Boundary terms in a cluster bound for the Hubbard model on the chain of linked pentagons at n = 1

Spin-½ electrons move on an infinite one-dimensional lattice with sites A, B, C, D and E in each cell. Each cell's bonds, with the far end's cell offset in brackets, are of four types:
  α (in pentagons): A–B, C–D, with t = 1
  β (in pentagons): A–E, D–E, with t = 1
  γ (in pentagons): B–C, with t = 1
  δ (links): D–A(1), with t = 0.5
Coordination numbers are 3 for A and D, and 2 for B, C and E.

  H = −Σ_bonds t T_ij + Σ_sites U d_i,

with T_ij = Σ_σ (c†_iσ c_jσ + h.c.), n_i = n_i↑ + n_i↓ and d_i = n_i↑ n_i↓. Here U = 12. There is n = 1 electron per site, and e is the ground-state energy per site.

Take the cluster A0 B0 C0 D0 E0 A1, with sites numbered 1 to 6 in that order. Sites are named by position, so B1 is site B of cell 1. Which equalities between the means of equivalent operators raise its lower bound on e most, once the weights of H's own terms are optimized?

Bounds are rounded outwards (lower ones down, upper ones up). Gaps and percentages come from the printed numbers.

Averaging a ground state over the lattice's symmetries keeps its energy and gives equivalent terms equal means. The equivalent sites are A ~ D and B ~ C. So if a cluster operator h has the same total coefficient, for each type of term, as one cell of H − μ Σ n_i, then 5e − 5μ = ⟨h⟩, which is at least the lowest level λ of h over all sectors of particle number and Sᶻ. Each bound has its own best μ, and a cluster's means refer to a mixture of the lowest states of h with the right density. The cluster has the bonds α 12 34, β 15 45, γ 23, δ 46. Equal weights give
  h = −(T_12 + T_15 + T_23 + T_34 + T_45) − 0.5 T_46 + 8(d_1 + d_4 + d_6) + 12(d_2 + d_3 + d_5) − μ[(2/3)(n_1 + n_4 + n_6) + (n_2 + n_3 + n_5)],
and e ≥ −0.25069 at μ ≈ 5.84. The largest sector has 400 states. Some of the means that should agree are (uncertified)
  d_1 0.024, d_4 0.023, d_6 0.006;
  T_12 0.266, T_34 0.427;
  T_15 0.698, T_45 0.300.
The optimized weights, at μ = 5.88, round to
  h = −0.78 T_12 − 1.22 T_34 − 0.71 T_15 − 1.29 T_45 − T_23 − 0.5 T_46 + 3.18 d_1 + 20.86 d_4 − 0.04 d_6 + 13.63 d_2 + 10.37 d_3 + 12 d_5 − 1.5 n_1 − 10.28 n_4 + 0.02 n_6 − 6.7 n_2 − 5.06 n_3 − 5.88 n_5.
With 0, 1, 2, … electrons the lowest levels are about 0.00, −10.90, −18.24, −24.26, −29.03, −30.498, −30.496, −30.497, −28.87, −23.86, −17.51, −10.00, 1.20. The proved minimum gives e ≥ [−30.49791 + 5.88 × 5]/5 ≥ −0.21959. A separate certificate, not shown, has less rounded coefficients, and its own minimum over all particle numbers gives −0.21918.

Upper bounds come from trial states. Uncorrelated sites, filled at random so as to minimize just the on-site terms, have energy 0. A Hartree–Fock state in a doubled cell (local spins up to 0.49, hardly any net spin) gives e ≤ −0.15794. Matrix-product states of bond dimension 16, 40 and 100 give e ≤ −0.20872, −0.21113 and −0.21124. A gap is the distance from a lower bound to −0.21124, relative to the energy 0.21124 gained over the uncorrelated sites.

If operators F and G are equivalent in the lattice, a multiple of F − G may be added to h, and the best one forces ⟨F⟩ = ⟨G⟩. We write S_i for the spin at i and S_ij = ½ c†_i σ c_j + h.c. (σ being the Pauli matrices). For the five types of operator whose means disagree most, among simple ones on up to three orbitals, imposing just the most violated relation gives
  n_2 S_1·S_5 − n_3 S_4·S_5, with mean 0.102: e ≥ −0.21827;
  n_3 S_1·S_5 − n_2 S_4·S_5, with mean 0.102: e ≥ −0.21827;
  S_1·S_5 − S_4·S_5, with mean 0.102: e ≥ −0.21828;
  n_4 S_1·S_5 − n_1 S_4·S_5, with mean 0.101: e ≥ −0.21828;
  n_4 S_3·S_5 − n_1 S_2·S_5, with mean 0.098: e ≥ −0.21839.
Each step below makes such trials and keeps the best, reoptimizing all coefficients. An arrow is a translation, and ~ another symmetry.
step | F | G | their sites | ⟨F⟩, ⟨G⟩ before | both after | lower bound | its rise as a share of the starting gap
1 | n_2 S_1·S_5 | n_3 S_4·S_5 | B0 A0 E0 ~ C0 D0 E0 | −0.396, −0.498 | −0.450 | −0.21827 | 11%
2 | n_5 S_1·S_2 | n_5 S_3·S_4 | E0 A0 B0 ~ E0 C0 D0 | −0.066, −0.141 | −0.102 | −0.21704 | 15%
3 | S_1·S_25 | S_4·S_35 | A0 B0 E0 ~ D0 C0 E0 | −0.014, −0.033 | −0.025 | −0.21678 | 3.3%
4 | S_2·S_13 | S_3·S_24 | B0 A0 C0 ~ C0 B0 D0 | −0.029, −0.035 | −0.033 | −0.21676 | 0.3%
5 | n_2 T_35 | n_3 T_25 | B0 C0 E0 ~ C0 B0 E0 | −0.018, −0.024 | −0.020 | −0.21675 | 0.1%
6 | S_5·S_12 | S_5·S_34 | E0 A0 B0 ~ E0 C0 D0 | 0.005, 0.002 | 0.002 | −0.21674 | 0.1%

Optimizing the weights of H's terms imposes 8 relations and gives −0.21918. Whole families, with P_ij = c†_i↑ c†_i↓ c_j↓ c_j↑ + h.c., X_ij = Σ_σ (c†_iσ c_jσ + h.c.) n_i,−σ, Y_ij = Σ_σ (c†_iσ c_jσ + h.c.)(n_i,−σ − n_j,−σ)² and R_kij = c†_k↑ c†_k↓ (c_i↓ c_j↑ + c_j↓ c_i↑) + h.c., add to that:
family | more relations | lower bound | share of that gap closed
+ n_i n_j | 4 | −0.21673 | 31%
+ n_k n_i n_j | 4 | −0.21687 | 29%
+ P_ij | 4 | −0.21694 | 28%
+ n_i d_j | 11 | −0.21697 | 28%
+ n_k S_i·S_j | 14 | −0.21702 | 27%
+ S_i·S_j | 4 | −0.21704 | 27%
+ d_k S_i·S_j | 14 | −0.21804 | 14%
+ S_k·S_ij | 14 | −0.21835 | 10%
+ X_ij | 11 | −0.21859 | 7.4%
+ Y_ij | 4 | −0.21859 | 7.4%
+ d_k T_ij | 14 | −0.21873 | 5.7%
+ R_kij | 14 | −0.21887 | 3.9%
+ n_k T_ij | 14 | −0.21901 | 2.1%
+ the families on up to two orbitals together | 44 | −0.21663 | 32%
+ the families on up to three orbitals together | 132 | −0.21662 | 32%
The first eight families' largest mismatches at the optimized weights are n_4 n_5 0.982 against n_1 n_5 0.979; n_3 n_4 n_5 0.973 against n_1 n_2 n_5 0.969; P_15 0.021 against P_45 0.018; n_5 d_4 0.008 against n_5 d_1 0.006; n_2 S_1·S_5 −0.396 against n_3 S_4·S_5 −0.498; S_1·S_5 −0.396 against S_4·S_5 −0.498; d_3 S_1·S_5 −0.007 against d_2 S_4·S_5 −0.009; S_3·S_24 −0.027 against S_2·S_13 −0.047.
The families T_ij and d_i d_j, with six relations in all, gain next to nothing alone and have no row. The last row took 4 s from a warm start, and the six chosen relations reach 95% of its gain over their starting point.

The gap 0.00538 of the best bound splits among the terms of H by the difference of their uncertified means:
term | coefficient per site | mean in the bound | in the best trial state | part of the gap
d_i on A and D | 4.8 | 0.01697 | 0.01592 | −0.00504
d_i on B and C | 4.8 | 0.01705 | 0.01697 | −0.00038
d_i on E | 2.4 | 0.01952 | 0.01817 | −0.00324
T_ij on α bonds | −0.4 | 0.23147 | 0.25756 | −0.01044
T_ij on β bonds | −0.4 | 0.46651 | 0.44238 | 0.00965
T_ij on γ bonds | −0.2 | 0.60022 | 0.57458 | 0.00513
T_ij on δ bonds | −0.1 | 0.27523 | 0.17862 | 0.00966
These approximate parts add up to 0.00534.

Result: −0.21662 ≤ e ≤ −0.21124, a gap of 2.5%. The lower bound comes from adding the families on up to three orbitals together, by a separate certificate that is not shown. The best mean-field energy found, −0.15794, is too high by 0.05330 to 0.05868.